Quantum free energy of a crystal with the zincblende structure at T = 1/10

An infinite crystal has lattice vectors (0, 2, 2), (2, 0, 2) and (2, 2, 0), with A of mass 2 at (0, 0, 0) and B of mass 1 at (1, 1, 1). Each pair along a unit vector n has energy ½κ(n·(u − u′))² in its displacements, with κ = 1 at distance √3 and κ = 1 at distance 2√2. With ħ and Boltzmann's constant 1, bound W, the excess of the quantum over the classical free energy per mode.

Bounds are rounded outwards (lower ones down, upper ones up), and the gaps between them come from the printed numbers.

W is the mean of g = T ln(sinh y/y), y = 5√x, over the eigenvalues x = ω² of D, the matrix of force constants with each row divided by the mass of its site. As a sum of T ln(1 + x/ν²) over Matsubara frequencies ν, g(x) has derivatives of alternating sign. Since (a − b)² ≤ 2a² + 2b² for each spring, x is at most twice the highest ω² of one atom with the rest clamped, so x ≤ 32/3.

Site A has twelve springs of 1 to mass 2 and four springs of 1 to mass 1, so its own block of D has eigenvalues 8/3, 8/3, 8/3 and it adds to tr D² 3×(8/3)² + 12×1/4 + 4×1/2 = 79/3.
Site B has four springs of 1 to mass 2 and twelve springs of 1 to mass 1, so its own block of D has eigenvalues 16/3, 16/3, 16/3 and it adds to tr D² 3×(16/3)² + 4×1/2 + 12×1 = 298/3.

For k = 0, 1, …, the moments mₖ = ⟨xᵏ⟩ begin 1, 4, 377/18, 3107/24, 2305055/2592, 33899441/5184. The means of (32/3 − x)xᵏ begin 20/3, 391/18, 20293/216, 1274209/2592, 45825197/15552.

A Gauss, Radau or Lobatto rule replaces the spectrum by a few weighted nodes with the same moments up to order K, fixing none, one or both ends of x's range as nodes. The others are the roots of a polynomial that is orthogonal under the weight which vanishes at those ends. The rule integrates a Hermite interpolant of g, whose remainder has one sign, so rules with a node at 0 give lower bounds and the others upper bounds.
K = 1: Lobatto gives (5/8) g(0) + (3/8) g(32/3), so W ≥ 0.481.
   Gauss gives g(4), so W ≤ 0.701.
K = 2: Radau gives (89/377) g(0) + (288/377) g(377/72), so W ≥ 0.634.
   Radau gives (800/889) g(391/120) + (89/889) g(32/3) ≈ 0.552 + 0.129, so W ≤ 0.681.
K = 3: Lobatto gives 0.1541 g(0) + 0.7920 g(4.325) + 0.05388 g(32/3) ≈ 0 + 0.583 + 0.069, so W ≥ 0.652.
   Gauss, from the roots of 3204x² − 29601x + 51298, gives 0.6342 g(2.311) + 0.3658 g(6.928) ≈ 0.3095 + 0.3618, so W ≤ 0.672.
K = 4: Radau, from the roots of 1846728x² − 19729674x + 43538183, gives 0.07575 g(0) + 0.6725 g(3.115) + 0.2517 g(7.569) ≈ 0 + 0.4004 + 0.2628, so W ≥ 0.6632.
   Radau, from the roots of 1201176x² − 9615054x + 14401645, gives 0.5269 g(1.995) + 0.45046 g(6.0096) + 0.022664 g(32/3) ≈ 0.23259 + 0.40803 + 0.02911, so W ≤ 0.6698.

Gaps are relative to the last row's midpoint, W ≈ 0.668, and some odd K are skipped.
K | W ≥ | W ≤ | gap/W
5 | 0.6650 | 0.6685 | 0.52%
6 | 0.6669 | 0.6683 | 0.21%
7 | 0.66730 | 0.66802 | 0.11%
8 | 0.66761 | 0.66797 | 0.054%
10 | 0.66777 | 0.66788 | 0.016%
12 | 0.667817 | 0.667854 | 0.0055%
These rules and 12 exact moments took 0.7 s. The Wigner–Kirkwood series begins with about 1.667 − 7.272 + 71.35 − 919.0 ≈ −853.3, with growing terms. At K = 8, knowing only x ≤ 64/3 gives W ≤ 0.66800, and having no ceiling W ≤ 0.66802, which multiply the gap by 1.1 and 1.1.

The derivatives of √x alternate too, so the K = 12 rules put the zero-point energy per mode at 0.95732 ≤ ⟨ω⟩/2 ≤ 0.95800.